Lower bounds from smaller clusters, for t π⁺ K⁻ μ⁻

Four point charges move in continuous three-dimensional space, with H = Σ pᵢ²/2mᵢ + Σᵢ<ⱼ qᵢqⱼ/rᵢⱼ and ħ = 1. Particles 1 to 4 are t, K⁻, π⁺, μ⁻, with charges +1, −1, +1, −1 and masses 26.58, 4.672, 1.321, 1 in muon masses, so that energies are in muonic hartree. Only Coulomb forces act, and nothing decays. E is the bottom of the spectrum, at zero total momentum. Labels such as 12 name groups of particles. Bound E by splitting H.

Bounds are rounded outwards (lower ones down, upper ones up), with each ν in the sums over pairs rounded down. Gaps, and percentages of them, come from the printed numbers.

If H is split into pieces, E is at least the sum of their ground energies. An attraction −g/r with kinetic energy νk²/2, where the momentum k is conjugate to the separation, has the ground energy −g²/(2ν). An isolated pair has ν = 1/mᵢ + 1/mⱼ:
attracting pairs | g | ν | energy alone
12 | 1 | 1/26.58 + 1/4.672 | −1.987
14 | 1 | 1/26.58 + 1 | −0.4819
23 | 1 | 1/4.672 + 1/1.321 | −0.5149
34 | 1 | 1/1.321 + 1 | −0.2846

Drop the repulsions (13, 24) and divide each particle's kinetic energy equally among its attractions. Rounded down, the pairs get ν₁₂ = 0.1258; ν₁₄ = 0.5188; ν₂₃ = 0.4855; ν₃₄ = 0.8785, so E ≥ −½[1/0.1258 + 1/0.5188 + 1/0.4855 + 1/0.8785] ≥ −6.5374. Better, particle 1 gives all to 12; 2 gives all to 12; 3 gives 0.77 to 23 and 0.23 to 34; 4 gives 0.59 to 14 and 0.41 to 34. Then ν₁₂ = 0.2516; ν₁₄ = 0.59; ν₂₃ = 0.5828; ν₃₄ = 0.5841, and E ≥ −½[1/0.2516 + 1/0.59 + 1/0.5828 + 1/0.5841] ≥ −4.5487.

At zero total momentum p₁ can be eliminated, and any combination Σcₙpₙ with cⱼ − cᵢ = 1 (and c₁ = 0) is conjugate to the separation of i and j. A semidefinite program picks
k₁₂ = p₂ + 0.34p₃ + 0.167p₄, ν₁₂ = 0.246
k₁₄ = 0.019p₂ + 0.177p₃ + p₄, ν₁₄ = 0.731
k₂₃ = −0.086p₂ + 0.914p₃ + 0.182p₄, ν₂₃ = 0.68
k₃₄ = −0.013p₂ − 0.443p₃ + 0.557p₄, ν₃₄ = 0.888
To three decimals, Σνk² is 0.251p₂² + 0.794p₃² + 1.036p₄² + 0.076p₂·p₃ + 0.076p₂·p₄ + 0.075p₃·p₄, and twice the kinetic energy is 0.252p₂² + 0.795p₃² + 1.038p₄² + 0.075p₂·p₃ + 0.075p₂·p₄ + 0.075p₃·p₄. Unrounded, the latter minus the former is positive semidefinite. So E ≥ −½[1/0.246 + 1/0.731 + 1/0.68 + 1/0.888] ≥ −4.0149.

A triple can also keep part of a repulsion. Each takes a positive part of the kinetic form, which fixes its three ν (rounded here, with their shares of the isolated values; the rest of each is spent in triples that lack that pair). Its energy is at least inf (hφ)/φ for its Hamiltonian h and any φ > 0 (Barta). Here log φ is a polynomial of 255 terms in compactified distances, and Bernstein expansions verify the infimum. With optimized shares:
124: potential −0.53/r₁₂ − 0.87/r₁₄ + 0.85/r₂₄, with ν₁₂ = 0.1331 (53%), ν₁₄ = 0.3587 (35%), ν₂₄ = 0.2351 (19%). Its pair 12 alone would have −1.055, and the triple is above −1.06232.
123: potential −0.47/r₁₂ − 0.87/r₂₃ + 0.87/r₁₃, with ν₁₂ = 0.1185 (47%), ν₂₃ = 0.4062 (42%), ν₁₃ = 0.1118 (14%). Its pair 12 alone would have −0.9321, and the triple is above −0.93755.
234: potential −0.13/r₂₃ − 0.48/r₃₄ + 0.15/r₂₄, with ν₂₃ = 0.2743 (28%), ν₃₄ = 0.8405 (48%), ν₂₄ = 0.1597 (13%). Its pair 34 alone would have −0.1371, and the triple is above −0.13884.
134: potential −0.13/r₁₄ − 0.52/r₃₄ + 0.13/r₁₃, with ν₁₄ = 0.4182 (40%), ν₃₄ = 0.9103 (52%), ν₁₃ = 0.1219 (15%). Its pair 34 alone would have −0.1485, and the triple is above −0.14981.
So E ≥ −1.06232 − 0.93755 − 0.13884 − 0.14981 ≥ −2.2886.

Alternatively, keep all six forces. At each distance R of its nuclei, a hydrogen molecule's electrons lie above the clamped curve W(R), which includes 1/R and is bounded below separately. Let −ε(s) be the resulting lower bound on the nuclear motion sk²/2 + W, so that ε(0) = 1.1746. Let 2 and 4 play the molecule's electrons, with an inverse mass of at least a = 0.214, and keep only the relative motion of 1 and 3, whose inverse masses, rounded down, add up to ν = 0.79462. Scaling gives s = ν/a ≥ 3.7, and E ≥ −ε/a = −1.0118/0.214 ≥ −4.7281. Better, give a share θ of the whole potential to this molecule, with a = 0.214, and the rest to a second, of opposite charges, in which 1 and 3 play the electrons, with inverse mass b = 0.03762. What is left lets the nuclei vibrate with s = (0.79462 − 2b)/a ≥ 3.3 and (1.214 − 2a)/b ≥ 20. So E ≥ −1.0118θ²/a − 1.0118(1 − θ)²/b, whose maximum, near θ = 0.850, is at least −4.0212. The value ε = 1.0118 isn't set by the well, but is all that is proved about W beyond R = 170.

From above, the separately calculated fragments 12 + 34 give E ≤ −2.2713, which 200 correlated Gaussians don't improve. Relative to that energy:
pieces | E ≥ | gap | seconds
pairs, equal shares | −6.5374 | 188% | –
pairs, tuned shares | −4.5487 | 100% | –
pairs, mixed momenta | −4.0149 | 77% | 0.03
triples | −2.2886 | 0.76% | 85
one hydrogen molecule | −4.7281 | 108% | –
two hydrogen molecules | −4.0212 | 77% | –
Thus −2.2886 ≤ E ≤ −2.2713, from the row for triples. Triples close 99% of the gap that pairs leave.

The rest is uncertified. The triples' own trial energies add up to −2.2731, so up to about 90% of their gap comes from bounding them, and the rest from the splitting. With the repulsions dropped, the best triples would give about −3.93. The last column is the loss, relative to |E|, of the best splitting without that triple and its copies.
triple | loss without it
124 | 16%
123 | 20%
234 | 0.64%
134 | under 0.5%